Raising a lower bound a few operators at a time: 6 electrons in 5 orbitals of thioacetaldehyde with its C2–H7 bond stretched to 1.85 Å

Thioacetaldehyde (C₂H₄S, SMILES CC=S, with its heavy atoms numbered from the left), with its C2–H7 bond stretched from 1.09 to 1.85 Å. Its heavy atoms lie in the xy plane. Bond lengths in Å: C2–S 1.61. We keep 6 electrons in 5 delocalized RHF/cc-pVDZ orbitals, named by their main parts, and freeze the other 26. Filled in the mean field: 1 = σ(C2–H7) + p(S), 2 = πz(C2–S), 3 = σ(C2–H7) − p(S). Empty: 4 = πz*(C2–S), 5 = σ*(C2–H7).

Let a_p and b_p remove an up and a down electron from orbital p, and E_pq = a_p†a_q + b_p†b_q. Then H = Σ h_pq E_pq + ½ Σ (pq|rs) (E_pq E_rs − δ_qr E_ps) is defined by these rounded integrals, with h_pq = h_qp and (pq|rs) = (qp|rs) = (rs|pq). Any others are set to zero. That can drop small repulsion integrals, apart from their mean field, which we add to h. With that and the rounding, this H is only a model of the active space. Energies are in millihartree.
h11 = −2057, h22 = −2087, h33 = −1885, h44 = −1865, h55 = −1695, h13 = 92, h15 = −202, h24 = −35, h35 = −109
(11|11) = 412, (11|22) = 313, (11|33) = 314, (11|44) = 361, (11|55) = 432, (22|22) = 411, (22|33) = 330, (22|44) = 396, (22|55) = 293, (33|33) = 363, (33|44) = 308, (33|55) = 299, (44|44) = 468, (44|55) = 369, (55|55) = 502
(12|12) = 11, (13|13) = 93, (14|14) = 18, (15|15) = 122, (23|23) = 13, (24|24) = 111, (25|25) = 6, (34|34) = 9, (35|35) = 59, (45|45) = 18
(11|13) = 53, (11|15) = 49, (11|24) = 58, (11|35) = −10, (22|13) = −54, (22|15) = 57, (22|24) = −10, (22|35) = 48, (33|13) = −44, (33|15) = −6, (33|24) = −36, (33|35) = 25, (44|13) = −11, (44|15) = 106, (44|24) = 72, (44|35) = 45, (55|13) = 93, (55|15) = 38, (55|24) = 86, (55|35) = −42
(12|14) = 7, (12|23) = −6, (12|25) = 4, (12|34) = 8, (12|45) = 11, (13|15) = −11, (13|24) = 53, (13|35) = −54, (14|23) = 7, (14|25) = 10, (14|34) = 2, (14|45) = 15, (15|24) = 55, (15|35) = 57, (23|25) = 4, (23|34) = −8, (24|35) = −12, (25|45) = 9, (34|45) = 7

E₀ is the lowest energy of this finite-basis H for 6 electrons with total spin 0. ⟨H⟩ is linear in the moments γ_pq = ⟨E_pq⟩ and Γ(pq|rs) = ⟨E_pq E_rs⟩ − δ_qr γ_ps, the spin-free one- and two-electron reduced density matrices (RDMs). As H is real, we can take the state to be real, with γ_pq = γ_qp and Γ(pq|rs) = Γ(rs|pq) = Γ(qp|sr). Minimizing ⟨H⟩ over all values of the moments that meet a chosen set of necessary conditions is a semidefinite program, and gives a lower bound (the variational 2-RDM method, or bootstrap).

Our operators are the excitations E_pq, the triplet excitations M_pq = √6 b_p†a_q, the singlet pairs S_pq = b_q a_p + b_p a_q, the triplet pairs T_pq = √6 a_q a_p, the hole pairs S† and T†, and c_p = √2 a_p and c†. The square roots only clear fractions. Averaging a state over all directions of its spin leaves γ and Γ unchanged, so we always do so, for trial states too. Then γ and Γ determine the averages of our operators' products. Normal ordering gives
⟨E_pq†E_rs⟩ = δ_pr γ_qs + Γ(qp|rs)
⟨M_pq†M_rs⟩ = 3δ_pr γ_qs − Γ(qp|rs) − 2Γ(qs|rp)
⟨S_pq†S_rs⟩ = Γ(pr|qs) + Γ(ps|qr)

The N-representability conditions that we impose are:
- Sum rules, two for the number of electrons and one for the total spin: Σ γ_pp = 6, Σ_r Γ(pq|rr) = 5γ_pq and Σ_r Γ(pr|rq) = −γ_pq.
- Box bounds: 0 ≤ γ_pp ≤ 2, 0 ≤ Γ(pp|qq) ≤ 4, and any other γ is within ±1 and Γ within ±2.
- ⟨A†A⟩ ≥ 0 for each single operator A above.
- The square O†O has ⟨O†O⟩ ≥ 0 for every real combination O of the operators in a chosen basis, so that their moment matrix ⟨A†B⟩ is positive semidefinite. It has a block for each type of operator, and the constant 1 counts as type E. Complete blocks give the P (S, T), Q (S†, T†) and G (E, M) conditions.

This H is small enough to diagonalize, so we do that first. To make a trial state, we take the main kets of the exact lowest state, and optimize and round their amplitudes. This trial state, which we don't normalize, gives an upper bound. In its kets, pq creates the singlet pair a_p†b_q† + a_q†b_p†, and pp creates a_p†b_p†.
ψ = 100|11 22 33⟩ − 18|11 33 44⟩ − 15|22 33 55⟩ − 10|11 22 55⟩ + 10|13 22 55⟩ + 4|11 24 33⟩ + 3|12 33 45⟩ − 3|15 24 33⟩ + 3|33 44 55⟩ + 2|11 24 35⟩ − 2|13 44 55⟩ + 2|15 33 44⟩ + |11 24 55⟩ − |11 35 44⟩
Its energy is U ≈ −7344.017, and its correlation energy, counted from its first ket, is 66. The orbitals hold 1.93, 1.92, 1.96, 0.08 and 0.11 electrons. By the gap we mean U minus the lower bound, and by a gain or loss a rise or fall of the lower bound. We also solve with complete blocks beforehand, and use that bound and E₀ to judge our progress and decide when to stop.

We start with these operators in the basis:
Complete blocks: S†, T†
The bound is then −7487.3.

At each step we look for single operators or small groups that would rule out the current minimizer, and shortlist them, mainly by cheap estimates that use ψ. We try each candidate by solving again, and keep the one that raises the bound most per operator. Those that we show or work through are picked afterwards: the winner, and a sample that favours large gains and violations. Choices are made before rounding, and ties or very near ties are broken arbitrarily. Gains, losses and computed bounds follow from the rounded gaps, so a very small gain or loss shows as zero. Moments, matrix entries, weights and other diagnostics are each rounded from unrounded values, so they can disagree in the last digits, or show as zero when small. Numbers are computed in floating point unless they are called proved. Proved bounds are rounded outwards, and the windows between them come from the printed numbers, as do percentages. By the minimizer we mean the optimal moments, taken near their analytic centre if they aren't unique.

The dual solution is a certificate: it writes ⟨H⟩ as the bound plus nonnegative terms, such as weighted squares. A term's slack is its value in ψ, so the slacks add up to the gap and show where the bound, or ψ, falls short. In a tight certificate, an operator's square can therefore have a large weight only if the operator nearly annihilates ψ. A certificate's split into squares isn't unique, so squares that we quote in different places can come from different splits. If a square averages to −v at the minimizer, forcing it up to zero should raise the bound by about kv²/2, where k is its stiffness. A new operator often gains more than that, since it allows other squares too. One extra solve gives the stiffness of every square: 1/k = gᵀ(∇²Φ)⁻¹g, where g is the gradient of that average with respect to the independent moments, and Φ = −μ Σ log det is the interior-point solver's barrier, summed over the blocks and scalar inequalities, at the central path's point with μ = gap/200.

Step 1. The gap is 143.3. We try 22 candidates, and show 11.
Slack in each block or other part of the certificate, leaving out any that rounds to zero: box bounds 1, single operators 8, S† 94, T† 40.
Terms with most slack, taking at most one from each block: the square of S34† + 0.94 S14† + 0.85 S45† + 0.7 S12† + … with weight 37 has 47; the square of T12† − 0.26 T45† + 0.17 T14† − 0.17 T34† + … with weight 78 has 24.
(a) The minimizer has Γ(45|45) = −1.58 (0.00 in ψ; coefficient 18 in ⟨H⟩). For A = M45 and B = M54,
⟨A†A⟩ = 3γ55 − 2Γ(44|55) − Γ(45|54) = 0
⟨A†B⟩ = −3Γ(45|45) = 4.75, ⟨B†B⟩ = 3γ44 − 2Γ(44|55) − Γ(45|54) = 0.33
So O = A − B has ⟨O†O⟩ = −9.2, against 0.49 in ψ.
Adding M45 and M54 would give the enlarged matrix the lowest eigenvalue −4.6, whose eigenvector's square has stiffness 6.2, which suggests a gain of 66. They gain 16.6.
(b) The minimizer has Γ(45|45) = −1.58 (0.00 in ψ; coefficient 18 in ⟨H⟩), γ44 = 0.29, γ55 = 0.18 and Γ(45|54) = −0.05. For O = E45 + E54,
⟨O†O⟩ = [γ55 + Γ(45|54)] + [γ44 + Γ(45|54)] + 2Γ(45|45) = 0.13 + 0.24 − 3.16 = −2.79, against 0.19 in ψ.
Adding E45 and E54 would give eigenvalue −1.4 and stiffness 38, so we expect 37. They gain 14.3.
(c) The minimizer has Γ(35|55) = 0.38 (0.00 in ψ; coefficient −84 in ⟨H⟩), Γ(33|55) = 0.28, Γ(35|53) = −0.16 and Γ(55|55) = 0.15. For O = S35 − 0.9 S55,
⟨O†O⟩ = [Γ(33|55) + Γ(35|53)] + 1.62Γ(55|55) − 3.6Γ(35|55) = 0.12 + 0.24 − 1.37 = −1.01, against 0.23 in ψ.
Adding S35 and S55 would give eigenvalue −0.55 and stiffness 71, so we expect 11. They gain 10.4.
Gains from other candidates: E35 and E44 → 6.0; M34 and M54 → 16.2; M35, M44 and M55 → 16.5; M35 and M55 → 16.4; M41 and M45 → 6.1; S11 and S44 → 3.8; S22 and S44 → 4.0; S44 and S55 → 16.5.
We keep M45 and M54.

Step 2. The gap is 126.7. We try 22 candidates, and show 8.
The off-diagonal moments that lower the minimizer's energy most, relative to ψ, are γ15 = 0.23 (−0.01 in ψ; coefficient −404 in ⟨H⟩), Γ(15|24) = −0.83 (−0.16 in ψ; coefficient 110 in ⟨H⟩), Γ(15|44) = −0.22 (−0.02 in ψ; coefficient 212 in ⟨H⟩) and Γ(35|55) = 0.39 (0.00 in ψ; coefficient −84 in ⟨H⟩).
The minimizer has Γ(15|44) = −0.22 (−0.02 in ψ; coefficient 212 in ⟨H⟩), Γ(11|44) = 0.42 (0.14 in ψ), Γ(44|55) = 0.34 (0.02 in ψ), γ44 = 0.33, Γ(14|41) = −0.10, Γ(14|45) = −0.15 and Γ(45|54) = −0.05. For O = M14 − 0.9 M54,
⟨O†O⟩ = [3γ44 − 2Γ(11|44) − Γ(14|41)] + 0.81[3γ44 − 2Γ(44|55) − Γ(45|54)] + 1.8[Γ(14|45) + 2Γ(15|44)] = 0.25 + 0.29 − 1.06 = −0.52, against 0.13 in ψ.
Adding M14 would give eigenvalue −0.42 and stiffness 11, so we expect 1.0. It gains 3.5.
Other candidates:
add | lowest eigenvector of the enlarged matrix | eigenvalue −v | eigenvector's square in ψ | k | kv²/2 | gain
E15, E42, E44 | 0.8 E15 + 0.4 E44 + 0.4 E42 | −0.34 | 0.27 | 310 | 18 | 16.2
M23 | 0.9 M45 − 0.3 M23 − 0.05 M54 | −0.044 | 0.28 | 92 | 0.1 | 0.4
M34 | 0.8 M34 − 0.6 M54 + 0.2 M45 | −0.86 | 0.11 | 13 | 4.8 | 16.5
M43 | M45 − 0.3 M43 − 0.1 M54 | −0.38 | 0.68 | 58 | 4.2 | 5.7
S11, S35, S55 | 0.7 S55 − 0.7 S35 + 0.2 S11 | −0.64 | 0.10 | 70 | 14 | 13.1
S15, S35, S55 | 0.6 S35 − 0.6 S55 + 0.5 S15 | −0.77 | 0.085 | 85 | 25 | 28.0
S35, S55 | 0.8 S35 − 0.7 S55 | −0.56 | 0.12 | 63 | 10 | 9.5
We keep M34, which moves an electron from πz*(C2–S) to σ(C2–H7) − p(S) and flips its spin. Since M34 puts an electron into the nearly full σ(C2–H7) − p(S), it nearly annihilates ψ, and its square averages to only 0.0054 there. The new certificate has M34 in the square of M34 − 0.87 M54 + …, with weight 19, and its cross terms with M34 supply 67 of the coefficient 90 of Γ(35|44) in ⟨H⟩.

Step 3. The gap is 110.2. We try 22 candidates, and show 9.
(a) The minimizer has Γ(15|44) = −0.32 (−0.02 in ψ; coefficient 212 in ⟨H⟩), Γ(11|44) = 0.45 (0.14 in ψ), Γ(44|55) = 0.35 (0.02 in ψ), γ44 = 0.35, Γ(14|41) = −0.01, Γ(14|45) = −0.21 and Γ(45|54) = −0.08. For O = M14 − 0.9 M54,
⟨O†O⟩ = [3γ44 − 2Γ(11|44) − Γ(14|41)] + 0.81[3γ44 − 2Γ(44|55) − Γ(45|54)] + 1.8[Γ(14|45) + 2Γ(15|44)] = 0.16 + 0.35 − 1.53 = −1.02, against 0.13 in ψ.
Adding M14 would give eigenvalue −0.63 and stiffness 38, so we expect 7.5. It gains 8.1.
(b) The minimizer has Γ(15|55) = 0.30 (0.00 in ψ; coefficient 76 in ⟨H⟩), γ55 = 0.21, Γ(11|55) = 0.03, Γ(15|51) = −0.03 and Γ(55|55) = 0.14. For O = M55 + 0.8 M15,
⟨O†O⟩ = [3γ55 − 3Γ(55|55)] + 0.64[3γ55 − 2Γ(11|55) − Γ(15|51)] − 4.8Γ(15|55) = 0.21 + 0.38 − 1.44 = −0.85, against 0.15 in ψ.
Adding M15 and M55 would give eigenvalue −0.53 and stiffness 31, so we expect 4.4. They gain 3.6, though neither helps alone.
Gains from other candidates: E15, E42 and E44 → 20.0; E24 and E51 → 6.6; M21 → 1.4; M25, M41 and M43 → 8.6; M41 → 6.3; M52 → 1.2; S15, S35 and S55 → 16.8.
We keep M14, which moves an electron from πz*(C2–S) to σ(C2–H7) + p(S) and flips its spin. Since M14 puts an electron into the nearly full σ(C2–H7) + p(S), it nearly annihilates ψ, and its square averages to only 0.029 there. The new certificate has M14 in the square of M54 − 0.88 M34 − 0.62 M14 + 0.15 M45, with weight 17, and its cross terms with M14 supply 42 of the coefficient 212 of Γ(15|44) in ⟨H⟩.

Step 4. The gap is 102.1. We try 22 candidates, and show 10.
Terms with most slack: the square of T12† − 0.31 T45† + 0.29 T14† + 0.13 T23† + … with weight 63 has 29; the square of S14† + 0.94 S12† + 0.58 S45† + 0.58 S34† + … with weight 36 has 20.
(a) The minimizer has Γ(15|24) = −0.88 (−0.16 in ψ; coefficient 110 in ⟨H⟩). For A = E15, B = E24, C = E42 and D = E51,
⟨A†A⟩ = γ55 + Γ(15|51) = 0.15
⟨A†B⟩ = Γ(15|42) = −0.03, ⟨B†B⟩ = γ44 + Γ(24|42) = 0.15
⟨A†C⟩ = Γ(15|24) = −0.88, ⟨B†C⟩ = Γ(24|24) = −0.46, ⟨C†C⟩ = γ22 + Γ(24|42) = 1.64
⟨A†D⟩ = Γ(15|15) = −0.48, ⟨B†D⟩ = Γ(15|24) = −0.88, ⟨C†D⟩ = Γ(15|42) = −0.03, ⟨D†D⟩ = γ11 + Γ(15|51) = 1.78
So O = A + B + 0.6C + 0.6D has ⟨O†O⟩ = −1.8, against 0.53 in ψ.
Adding E15, E24, E42 and E51 would give eigenvalue −0.66 and stiffness 160, so we expect 35. They gain 34.1.
(b) The minimizer has Γ(35|55) = 0.23 (0.00 in ψ; coefficient −84 in ⟨H⟩), γ55 = 0.17, Γ(33|55) = 0.29, Γ(35|53) = −0.17 and Γ(55|55) = 0.17. For O = M55 + 0.9 M35,
⟨O†O⟩ = [3γ55 − 3Γ(55|55)] + 0.81[3γ55 − 2Γ(33|55) − Γ(35|53)] − 5.4Γ(35|55) = 0.00 + 0.08 − 1.24 = −1.16, against 0.12 in ψ.
Adding M35 and M55 would give eigenvalue −0.66 and stiffness 29, so we expect 6.3. They gain 8.6, though neither helps alone.
(c) The minimizer has Γ(44|55) = 0.29 (0.02 in ψ) and Γ(15|42) = −0.03 (0.05 in ψ; coefficient 110 in ⟨H⟩). For A = M45 and B = M21,
⟨A†A⟩ = 3γ55 − 2Γ(44|55) − Γ(45|54) = 0.044
⟨A†B⟩ = −Γ(12|45) − 2Γ(15|42) = 0.079, ⟨B†B⟩ = 3γ11 − 2Γ(11|22) − Γ(12|21) = 0.093
So O = A − 0.7B has ⟨O†O⟩ = −0.021, against 0.45 in ψ.
Adding M21 would give eigenvalue −0.058 and stiffness 100, so we expect 0.2. It gains 0.5.
Gains from other candidates: E15, E42 and E51 → 19.4; M25 → 0.4; M35, M44 and M55 → 9.4; M41 → 2.6; M43 → 1.2; M52 → 1.9; S11, S15, S35 and S55 → 12.6.
We keep E15, E24, E42 and E51. To see why E24 and E42 go together, note that E24|11 33 44⟩ = E42|11 22 33⟩. These kets have amplitudes −18 and 100 in ψ, so they cancel in E24 + 0.18 E42. Its square averages to 0.027 in ψ, against 0.087 for E24 alone. The new certificate has E42 in the square of E24 + 0.86 E15 + 0.35 E42 + 0.3 E51, with weight 57, and its cross terms with E42 supply 35 of the coefficient 110 of Γ(15|24) in ⟨H⟩.

Step 5. The gap is 68.0. We try 25 candidates, and show 7.
The minimizer has Γ(24|55) = −0.18 (−0.01 in ψ; coefficient 172 in ⟨H⟩) and Γ(44|55) = 0.14 (0.02 in ψ). For A = M25 and B = M45,
⟨A†A⟩ = 3γ55 − 2Γ(22|55) − Γ(25|52) = 0
⟨A†B⟩ = −2Γ(24|55) − Γ(25|54) = 0.44, ⟨B†B⟩ = 3γ55 − 2Γ(44|55) − Γ(45|54) = 0.04
So O = A − B has ⟨O†O⟩ = −0.84, against 0.31 in ψ.
Adding M25 would give eigenvalue −0.44 and stiffness 38, so we expect 3.7. It gains 4.3.
Other candidates:
add | eigenvector | −v | in ψ | k | kv²/2 | gain
E35, E44, E55 | 0.6 E35 − 0.5 E55 + 0.3 E15 + 0.3 E44 + … | −0.60 | 0.10 | 170 | 31 | 31.3
E35, E55 | 0.7 E35 − 0.6 E55 − 0.3 E24 + 0.3 E15 + … | −0.49 | 0.10 | 170 | 20 | 24.9
E44 | 0.8 E15 − 0.4 E24 + 0.3 E44 + 0.1 E51 + … | −0.076 | 0.033 | 370 | 1.1 | 2.5
M32 | 0.6 M54 − 0.5 M34 − 0.5 M45 + 0.1 M32 + … | −0.020 | 0.13 | 450 | 0.1 | 0.5
M35, M55 | 0.7 M35 + 0.7 M55 | −0.93 | 0.071 | 24 | 10 | 12.3
S35, S55 | 0.7 S35 − 0.7 S55 | −0.68 | 0.13 | 57 | 13 | 16.7
We keep E35 and E55. The new certificate has E55 in the square of E35 − 0.64 E55 − 0.59 E24 + 0.43 E15 + …, with weight 43, and its cross terms with E55 supply −55 of the coefficient −84 of Γ(35|55) in ⟨H⟩.

Step 6. The gap is 43.1. We try 22 candidates, and show 10.
Slack by part: single operators 0.1, E 10.2, M 3.8, S† 25.9, T† 3.1.
Terms with most slack: the square of S13† + 0.99 S11† + 0.79 S33† + 0.78 S24† + … with weight 20 has 13; the square of E35 + 0.9 E15 − 0.57 E55 + 0.35 E51 + … with weight 41 has 7; the square of M54 − 0.94 M14 − 0.62 M34 − 0.11 M45 with weight 16 has 2.9.
(a) The minimizer has Γ(35|55) = 0.16 (0.00 in ψ; coefficient −84 in ⟨H⟩) and Γ(35|35) = −0.39 (−0.18 in ψ; coefficient 59 in ⟨H⟩). For A = E35, B = E55, C = E53 and D = E51,
⟨A†A⟩ = γ55 + Γ(35|53) = 0.20
⟨A†B⟩ = Γ(35|55) = 0.160, ⟨B†B⟩ = γ55 + Γ(55|55) = 0.25
⟨A†C⟩ = Γ(35|35) = −0.39, ⟨B†C⟩ = γ35 + Γ(35|55) = 0.29, ⟨C†C⟩ = γ33 + Γ(35|53) = 1.77
⟨A†D⟩ = Γ(15|35) = −0.31, ⟨B†D⟩ = γ15 + Γ(15|55) = 0.03, ⟨C†D⟩ = γ13 + Γ(15|53) = −0.07, ⟨D†D⟩ = γ11 + Γ(15|51) = 1.85
So O = A − 0.7B + 0.3C + 0.2D has ⟨O†O⟩ = −0.16, against 0.20 in ψ.
Adding E53 would give eigenvalue −0.17 and stiffness 580, so we expect 8.4. It gains 11.4.
(b) The minimizer has Γ(35|55) = 0.160 (0.00 in ψ; coefficient −84 in ⟨H⟩), Γ(35|44) = −0.157 (0.01 in ψ; coefficient 90 in ⟨H⟩), Γ(44|55) = 0.195 (0.02 in ψ), γ44 = 0.31, γ55 = 0.180, Γ(35|53) = 0.018, Γ(44|44) = 0.24 and Γ(55|55) = 0.07. For O = E35 − 0.9 E55 + 0.6 E44,
⟨O†O⟩ = [γ55 + Γ(35|53)] + 0.81[γ55 + Γ(55|55)] + 0.36[γ44 + Γ(44|44)] − 1.8Γ(35|55) + 1.2Γ(35|44) − 1.08Γ(44|55) = 0.198 + 0.203 + 0.198 − 0.288 − 0.188 − 0.211 = −0.088, against 0.25 in ψ.
Adding E44 would give eigenvalue −0.21 and stiffness 250, so we expect 5.5. It gains 6.4.
Gains from other candidates: E11, E44 and E53 → 21.8; E22, E44 and E53 → 22.0; E33 → 4.1; E44 and E53 → 17.6; M23 → 0.2; M25 → 0.8; M35, M53 and M55 → 4.9; M43 → 0.4.
We keep E53, which moves an electron from σ(C2–H7) − p(S) to σ*(C2–H7).

Step 7. The gap is 31.7. We try 23 candidates, and show 8.
Slack by part: single operators 1.1, E 6.8, M 5.1, S† 15.7, T† 3.0.
Terms with most slack: the square of S24† + 0.88 S11† + 0.56 S13† + 0.42 S55† + … with weight 23 has 8; the square of E15 + 0.8 E35 − 0.38 E55 + 0.29 E51 + … with weight 64 has 3.8.
add | eigenvector | −v | in ψ | k | kv²/2 | gain
E11 | 0.8 E24 + 0.6 E15 + 0.2 E42 − 0.1 E11 + … | −0.043 | 0.047 | 900 | 0.8 | 1.9
E44 | 0.6 E15 + 0.5 E35 + 0.4 E44 − 0.3 E55 + … | −0.15 | 0.065 | 210 | 2.4 | 6.2
M15, M35, M44 | 0.8 M35 − 0.5 M44 − 0.4 M15 | −0.30 | 0.024 | 49 | 2.2 | 3.1
M15, M35, M55 | 0.8 M35 − 0.5 M15 + 0.4 M55 | −0.36 | 0.013 | 68 | 4.4 | 4.0
M21 | 0.7 M54 − 0.5 M14 − 0.4 M34 − 0.2 M21 + … | −0.010 | 0.11 | 1300 | 0.1 | 0.2
M23 | 0.6 M14 − 0.5 M54 + 0.5 M34 + 0.2 M23 + … | −0.0084 | 0.068 | 1900 | 0.1 | 0.2
M25 | 0.6 M54 − 0.6 M25 − 0.4 M14 − 0.3 M34 + … | −0.12 | 0.089 | 32 | 0.2 | 0.5
S11, S44, S55 | 0.9 S55 + 0.4 S44 + 0.2 S11 | −0.16 | 0.12 | 170 | 2.2 | 1.7
We keep E44, which counts the electrons in πz*(C2–S).

Step 8. The gap is 25.52. We try 22 candidates, and show 7.
add | eigenvector | −v | in ψ | k | kv²/2 | gain
1 | 0.7 E24 + 0.5 E15 + 0.3 E42 − 0.3 + … | −0.081 | 0.066 | 900 | 3.0 | 4.64
E11 | 0.7 E24 + 0.6 E15 + 0.3 E42 − 0.1 E11 + … | −0.079 | 0.072 | 710 | 2.2 | 4.20
E13 | 0.6 E35 − 0.5 E55 − 0.4 E24 − 0.4 E13 + … | −0.024 | 0.041 | 3400 | 1.0 | 1.95
E22 | 0.8 E24 + 0.5 E15 + 0.3 E42 − 0.2 E22 + … | −0.089 | 0.078 | 590 | 2.3 | 4.41
E33 | 0.7 E24 + 0.6 E15 + 0.3 E42 − 0.2 E33 + … | −0.10 | 0.088 | 690 | 3.5 | 5.24
M25 | 0.7 M54 − 0.6 M25 − 0.3 M14 − 0.3 M34 + … | −0.14 | 0.10 | 27 | 0.26 | 0.75
S22, S44, S55 | 0.9 S44 + 0.5 S55 + 0.2 S22 | −0.093 | 0.061 | 210 | 0.91 | 0.90
We keep E33, which counts the electrons in σ(C2–H7) − p(S).

Step 9. The gap is 20.28. We try 22 candidates, and show 7.
Terms with most slack: the square of S11† + 0.93 S24† + 0.8 S13† + 0.63 S22† + … with weight 18 has 3.9; the square of E15 + 0.59 E35 − 0.35 E55 + 0.25 E44 + … with weight 102 has 3.7; the square of M45 − 0.98 M54 − 0.5 M14 + 0.1 M34 with weight 4.7 has 2.5.
(a) The minimizer has Γ(44|55) = 0.15 (0.02 in ψ) and Γ(33|44) = 0.21 (0.15 in ψ). For A = E44, B = E55, C = E22 and D = E33,
⟨A†A⟩ = γ44 + Γ(44|44) = 0.204
⟨A†B⟩ = Γ(44|55) = 0.148, ⟨B†B⟩ = γ55 + Γ(55|55) = 0.224
⟨A†C⟩ = Γ(22|44) = 0.055, ⟨B†C⟩ = Γ(22|55) = 0.259, ⟨C†C⟩ = γ22 + Γ(22|22) = 3.742
⟨A†D⟩ = Γ(33|44) = 0.208, ⟨B†D⟩ = Γ(33|55) = 0.205, ⟨C†D⟩ = Γ(22|33) = 3.626, ⟨D†D⟩ = γ33 + Γ(33|33) = 3.780
So O = A − 0.8B + 0.7C − 0.7D has ⟨O†O⟩ = −0.032, against 0.082 in ψ.
Adding E22 would give eigenvalue −0.061 and stiffness 520, so we expect 1.0. It gains 2.77.
(b) The minimizer has Γ(25|45) = −0.13 (0.00 in ψ; coefficient 18 in ⟨H⟩), Γ(11|11) = 1.87, Γ(12|14) = 0.03, Γ(15|15) = −0.31, Γ(22|44) = 0.05, Γ(24|42) = −0.01 and Γ(55|55) = 0.06. For O = S24 + S55 + 0.1 S11,
⟨O†O⟩ = [Γ(22|44) + Γ(24|42)] + 2Γ(55|55) + 0.02Γ(11|11) + 4Γ(25|45) + 0.4Γ(12|14) + 0.4Γ(15|15) = 0.04 + 0.12 + 0.04 − 0.52 + 0.01 − 0.12 = −0.43, against 0.15 in ψ.
Adding S11, S24 and S55 would give eigenvalue −0.20 and stiffness 58, so we expect 1.2. They gain 0.87.
Gains from other candidates: E31 → 1.60; M12 → 0.08; M15, M35 and M55 → 0.36; M21 → 0.19; M25 → 1.08.
We keep E22, which counts the electrons in πz(C2–S). The sum E22 + E44 counts the electrons in πz(C2–S) and πz*(C2–S) together, and that number fluctuates much less than its parts: its variance is 0 in ψ, against 0.14 for E22 alone. The new certificate has E22 in the square of E35 + 0.91 E15 − 0.61 E55 + 0.44 E44 + 0.23 E22 + 0.21 E51 + …, with weight 47, and its cross terms with E22 supply 24 of the coefficient 114 of Γ(15|22) in ⟨H⟩.

Step 10. The gap is 17.51. We try 22 candidates, and show 9.
(a) The minimizer has Γ(25|45) = −0.15 (0.00 in ψ; coefficient 18 in ⟨H⟩), Γ(22|44) = 0.11, Γ(24|42) = −0.03 and Γ(55|55) = 0.05. For O = S24 + S55,
⟨O†O⟩ = [Γ(22|44) + Γ(24|42)] + 2Γ(55|55) + 4Γ(25|45) = 0.08 + 0.10 − 0.60 = −0.42, against 0.22 in ψ.
Adding S24 and S55 would give eigenvalue −0.22 and stiffness 62, so we expect 1.5. They gain 1.14.
(b) The minimizer has Γ(44|55) = 0.12 (0.02 in ψ) and Γ(35|55) = 0.08 (0.00 in ψ; coefficient −84 in ⟨H⟩). For A = E31, B = E55, C = E35 and D = E44,
⟨A†A⟩ = γ11 + Γ(13|31) = 0.140
⟨A†B⟩ = Γ(13|55) = −0.127, ⟨B†B⟩ = γ55 + Γ(55|55) = 0.210
⟨A†C⟩ = γ15 + Γ(13|35) = 0.046, ⟨B†C⟩ = Γ(35|55) = 0.076, ⟨C†C⟩ = γ55 + Γ(35|53) = 0.14
⟨A†D⟩ = Γ(13|44) = 0.017, ⟨B†D⟩ = Γ(44|55) = 0.125, ⟨C†D⟩ = Γ(35|44) = −0.02, ⟨D†D⟩ = γ44 + Γ(44|44) = 0.24
So O = A + B − 0.7C − 0.6D has ⟨O†O⟩ = −0.11, against 0.14 in ψ.
Adding E31 would give eigenvalue −0.067 and stiffness 1000, so we expect 2.2. It gains 3.50.
Gains from other candidates: E11 → 3.14; E13 → 2.04; E25, E34 and E54 → 1.21; E25, E45 and E54 → 1.36; M21 → 0.19; M25 → 1.51; S11, S24 and S55 → 1.52.
We keep E31, which moves an electron from σ(C2–H7) + p(S) to σ(C2–H7) − p(S).

Step 11. The gap is 14.01. We try 22 candidates, and show 6.
Terms with most slack: the square of S24† + 0.78 S11† + 0.46 S13† + 0.44 S22† + … with weight 21 has 3.2; the square of M45 − 0.95 M14 − 0.37 M54 − 0.34 M34 with weight 5.7 has 2.1; the square of E15 + 0.51 E24 + 0.32 E35 + 0.24 E51 + … with weight 157 has 1.5.
Off the diagonal, the energy is lowered most by γ15 = 0.008 (−0.012 in ψ; coefficient −404 in ⟨H⟩), Γ(24|24) = −0.40 (−0.34 in ψ; coefficient 111 in ⟨H⟩), Γ(35|55) = 0.05 (0.00 in ψ; coefficient −84 in ⟨H⟩) and Γ(15|24) = −0.192 (−0.164 in ψ; coefficient 110 in ⟨H⟩).
add | eigenvector | −v | in ψ | k | kv²/2 | gain
E11 | 0.6 E24 − 0.5 E35 + 0.4 E11 − 0.3 E22 + … | −0.023 | 0.011 | 2400 | 0.63 | 1.42
E25, E54 | 0.8 E25 + 0.6 E54 | −0.12 | 0.034 | 220 | 1.6 | 1.43
M24, M42, M51 | M24 − 0.2 M42 − 0.08 M51 | −0.057 | 0.027 | 390 | 0.63 | 0.72
M25 | 0.7 M54 − 0.7 M25 − 0.1 M34 − 0.06 M45 + … | −0.37 | 0.13 | 30 | 2.1 | 1.73
M41 | 0.7 M14 − 0.6 M45 + 0.3 M54 − 0.06 M41 + … | −0.022 | 0.18 | 520 | 0.13 | 0.20
S24, S55 | 0.8 S24 + 0.6 S55 | −0.21 | 0.089 | 83 | 1.8 | 1.41
We keep M25, which moves an electron from σ*(C2–H7) to πz(C2–S) and flips its spin.

Step 12. The gap is 12.28. We try 22 candidates, and show 10.
add | eigenvector | −v | in ψ | k | kv²/2 | gain
1 | 0.5 E24 − 0.4 E35 − 0.3 E22 + 0.6 + … | −0.0072 | 0.0042 | 41000 | 1.1 | 1.38
E11 | 0.5 E24 − 0.5 E35 + 0.4 E11 + 0.3 E55 + … | −0.024 | 0.011 | 2200 | 0.63 | 1.38
E13 | 0.7 E24 − 0.4 E35 + 0.3 E55 + 0.3 E13 + … | −0.0080 | 0.0089 | 8900 | 0.28 | 0.68
E14, E45 | 0.9 E14 + 0.4 E45 | −0.023 | 0.018 | 2500 | 0.66 | 0.80
E14, E45, E52 | 0.9 E14 + 0.3 E45 + 0.1 E52 | −0.042 | 0.035 | 1200 | 1.1 | 1.24
M15, M35 | 0.9 M35 − 0.5 M15 | −0.021 | 0.011 | 240 | 0.05 | 0.07
M23 | 0.7 M54 − 0.6 M34 − 0.3 M25 − 0.1 M23 + … | −0.0047 | 0.13 | 190 | <0.01 | 0.02
M35, M51, M53 | M35 − 0.1 M53 − 0.1 M51 | −0.061 | 0.0058 | 200 | 0.37 | 0.48
M52 | 0.7 M14 − 0.6 M45 + 0.4 M54 − 0.07 M52 + … | −0.022 | 0.14 | 440 | 0.11 | 0.21
S15, S22, S44 | 0.7 S44 + 0.7 S15 + 0.1 S22 | −0.052 | 0.030 | 330 | 0.45 | 0.39
We keep the constant.

Step 13. The gap is 10.90. We try 22 candidates, and show 9.
add | eigenvector | −v | in ψ | k | kv²/2 | gain
E13 | 0.5 E24 − 0.4 E35 + 0.3 E13 + 0.5 + … | −0.0042 | 0.0025 | 30000 | 0.26 | 0.96
E14, E34, E52 | 0.7 E14 + 0.7 E34 + 0.1 E52 | −0.040 | 0.029 | 540 | 0.43 | 0.65
E14, E45, E52 | 0.9 E14 + 0.3 E45 + 0.1 E52 | −0.040 | 0.033 | 1500 | 1.2 | 1.32
E34, E54 | 0.9 E34 + 0.4 E54 | −0.019 | 0.012 | 490 | 0.09 | 0.11
M24, M42, M51 | M24 − 0.2 M42 − 0.09 M51 | −0.059 | 0.031 | 330 | 0.57 | 0.36
M35, M51, M53 | M35 − 0.1 M51 − 0.1 M53 | −0.048 | 0.0062 | 250 | 0.29 | 0.27
M43 | 0.7 M45 − 0.6 M14 − 0.3 M54 + 0.01 M43 + … | −0.00055 | 0.18 | 2100 | <0.01 | 0.00
M52 | 0.7 M14 − 0.6 M45 + 0.4 M54 − 0.06 M52 + … | −0.014 | 0.16 | 880 | 0.09 | 0.15
S15, S22, S44 | 0.7 S44 + 0.7 S15 + 0.1 S22 | −0.056 | 0.028 | 470 | 0.74 | 0.54
We keep E13, which moves an electron from σ(C2–H7) − p(S) to σ(C2–H7) + p(S).

Step 14. The gap is 9.94. We try 21 candidates, and show 10.
Terms with most slack: the square of M45 − 0.75 M14 − 0.55 M54 + 0.44 M25 + … with weight 5.3 has 2.1; the square of S11† + 0.51 S33† + 0.43 S13† + 0.37 S22† + … with weight 35 has 2.0.
(a) The minimizer has Γ(14|54) = −0.06 (0.00 in ψ; coefficient 30 in ⟨H⟩) and Γ(44|55) = 0.10 (0.02 in ψ). For A = M45, B = M14, C = M34 and D = M41,
⟨A†A⟩ = 3γ55 − 2Γ(44|55) − Γ(45|54) = 0.189
⟨A†B⟩ = −3Γ(14|54) = 0.1713, ⟨B†B⟩ = 3γ44 − 2Γ(11|44) − Γ(14|41) = 0.168
⟨A†C⟩ = −3Γ(34|54) = 0.109, ⟨B†C⟩ = −2Γ(13|44) − Γ(14|43) = 0.084, ⟨C†C⟩ = 3γ44 − 2Γ(33|44) − Γ(34|43) = 0.081
⟨A†D⟩ = 3γ15 − Γ(14|45) − 2Γ(15|44) = 0.013, ⟨B†D⟩ = −3Γ(14|14) = 0.398, ⟨C†D⟩ = −3Γ(14|34) = 0.13, ⟨D†D⟩ = 3γ11 − 2Γ(11|44) − Γ(14|41) = 5.62
So O = A − 0.9B − 0.5C + 0.1D has ⟨O†O⟩ = −0.022, against 0.37 in ψ.
Adding M41 would give eigenvalue −0.020 and stiffness 300, so we expect 0.06. It gains 0.10.
(b) The minimizer has Γ(14|54) = −0.057 (0.00 in ψ; coefficient 30 in ⟨H⟩), Γ(11|55) = 0.09, Γ(12|52) = 0.01, Γ(15|51) = −0.04, Γ(22|22) = 1.90, Γ(24|24) = −0.38 and Γ(44|44) = 0.096. For O = S44 + 0.9 S15 + 0.2 S22,
⟨O†O⟩ = 2Γ(44|44) + 0.81[Γ(11|55) + Γ(15|51)] + 0.08Γ(22|22) + 3.6Γ(14|54) + 0.8Γ(24|24) + 0.72Γ(12|52) = 0.192 + 0.041 + 0.152 − 0.205 − 0.304 + 0.007 = −0.117, against 0.051 in ψ.
Adding S15, S22 and S44 would give eigenvalue −0.064 and stiffness 550, so we expect 1.1. They gain 0.62.
Gains from other candidates: E14, E34 and E52 → 0.58; E14 and E45 → 0.81; E14, E45 and E52 → 1.34; M24, M42 and M51 → 0.17; M35, M51 and M53 → 0.12; M52 → 0.10; S14 and S34 → 0.04; S15, S44 and S55 → 0.10.
We keep E14, E45 and E52. The new certificate has E52 in the square of E14 + 0.22 E45 + 0.05 E52, with weight 61, and its cross terms with E52 supply 6.0 of the coefficient 20 of Γ(14|25) in ⟨H⟩.

In tables, O combines the new operators, and perhaps some already in the basis, so that its square has a negative average at the minimizer.

Steps 15 to 17, showing only what we keep:
step | gap | add | O | ⟨O†O⟩ | in ψ | gain
15 | 8.60 | E41 | E14 + 0.2 E45 + 0.1 E41 + 0.05 E52 | −0.0077 | 0.030 | 0.33
16 | 8.27 | E25 | E25 + 0.8 E14 + 0.1 E41 | −0.018 | 0.025 | 0.31
17 | 7.96 | E12, E34, E54 | E34 + 0.6 E54 + 0.5 E12 + 0.4 E45 | −0.040 | 0.029 | 0.89

Step 18. The gap is 7.07. We try 30 candidates, and show 4.
Off the diagonal, the energy is lowered most by Γ(24|24) = −0.39 (−0.34 in ψ; coefficient 111 in ⟨H⟩), Γ(15|15) = −0.32 (−0.28 in ψ; coefficient 122 in ⟨H⟩) and γ15 = −0.004 (−0.012 in ψ; coefficient −404 in ⟨H⟩).
Gains from some candidates: E43 → 0.12; M15, M24, M42 and M51 → 0.50; M23 → 0.01; S11, S22, S44 and S55 → 0.28.
A larger group can help where its members can't. So when progress is slow, we may also add many of a block's operators at once, and repeatedly drop those that the certificate needs least. Of the groups along the way that are small enough for one step (never over 14) and keep over 15% of the gain that the pruning starts with, we take the one that gains most per operator. Blocks that are hardly violated or lack fewer than four operators are left out. A dash means that the operators added gain too little to be worth pruning, or that pruning left no such group.
block | lowest eigenvalue if complete | missing operators | gain from all | group left by pruning | its gain | per operator
E | −0.012 | 5 | 0.26 | – | – | –
M | −0.12 | 20 | 1.83 | M15, M22, M24, M35, M42, M51, M53 | 1.33 | 0.19
S | −0.16 | 15 | 1.92 | S11, S13, S15, S22, S24, S33, S35, S44, S55 | 1.84 | 0.20
We keep S11, S13, S15, S22, S24, S33, S35, S44 and S55.

With 35 operators added, the bound is −7349.25 and the gap is 5.23. We stop here to keep the program small.

To judge what completing one block would gain, we can add up kv²/2 over the negative eigenvectors that it would have at the last minimizer:
block | lowest eigenvalue | Σ kv²/2 | gain
E | −0.014 | 0.14 | 0.18
M | −0.12 | 0.67 | 1.20
S | −0.011 | 0.05 | 0.08
T | 0.018 | 0 | 0.00
Completing every block, which gives all of P, Q and G, would leave a gap of 3.71. Adding the T1 and T2 conditions as well, ⟨O†O + OO†⟩ ≥ 0 for every cubic O, would leave 1.151.

To see which of the first 17 choices still matter, we take each out of the final basis in turn:
operators | gain when added | loss if removed now
M45, M54 | 16.6 | 0.00
M34 | 16.5 | 0.00
M14 | 8.1 | 0.00
E15, E24, E42, E51 | 34.1 | 73.2
E35, E55 | 24.9 | 4.57
E53 | 11.4 | 3.69
E44 | 6.2 | 1.25
E33 | 5.24 | 0.91
E22 | 2.77 | 1.26
E31 | 3.50 | 0.43
M25 | 1.73 | 0.00
1 | 1.38 | 1.35
E13 | 0.96 | 0.65
E14, E45, E52 | 1.34 | 1.30
E41 | 0.33 | 0.40
E25 | 0.31 | 0.19
E12, E34, E54 | 0.89 | 0.18

A cheaper search takes the candidate with the highest score per operator at each step, without trying the others. Let −v be the lowest eigenvalue that the candidate's block would have at the minimizer, and s the average in ψ of that eigenvector's square. To offset the factors √6, we divide the violations in blocks M, T and T† by 3 before comparing them. From the same start, each score picks up to 13 operators, and stops sooner if it finds no candidate that fits. These are its picks, and the gap after each:
By the violation v: S44 and S55 → 126.8; S35 → 117.2; S15 → 99.1; S11 → 92.4; E15, E24, E42 and E51 → 50.3; S13 → 34.8; S24 → 33.4; S22 → 30.3; S33 → 26.99.
By the relative violation v/(v + s): S22 and S44 → 139.3; S55 → 122.2; S24 → 120.4; S35 → 108.2; S15 → 92.8; S11 → 86.2; S13 → 82.1; M22 and M44 → 81.9; M35 → 81.2; M15 → 80.9; M31 → 80.5.
By their product v²/(v + s): S44 and S55 → 126.8; S35 → 117.2; S15 → 99.1; E15, E24, E42 and E51 → 54.0; S22 → 50.8; S24 → 47.0; S13 → 37.2; S11 → 30.3; S33 → 26.99.
The search above left 20.28 after 13 operators.

The sum-of-squares certificate for the conditions that we chose, rounded to rational numbers and verified in exact arithmetic, proves E₀ ≥ −7349.25. These are some of its main squares:
weight | operator | slack
176 | E15 + 0.4 E24 + 0.38 E35 + 0.3 E44 + … | 0.8
121 | E24 − 0.56 E35 − 0.37 E33 + 1.37 + … | 0.4
109 | S13† − 0.37 S35† − 0.33 S33† + 0.07 S55† + … | 0.04
50 | S33† + 0.38 S11† − 0.27 S15† − 0.19 S35† + … | 0.2
49 | S22† − 0.49 S24† + 0.17 S44† + 0.04 S11† + … | 0.1
28 | T14† − 0.98 T34† + 0.53 T25† + 0.07 T12† + … | 0.2
The operator S13† − 1.5 S33† puts an electron into the combination of orbitals φ1 − 1.5φ3 (where φ_p is orbital p), which already holds 1.99 electrons. So its square averages to only 0.012 in ψ, against 0.038 for S13† alone.

With the trial state, we have proved −7349.25 ≤ E₀ ≤ −7344.01, a window of 5.24, or 7.9% of ψ's correlation energy. Our earlier diagonalization gave E₀ ≈ −7345.12, so the lower bound is off by 4.13 and the upper by 1.11.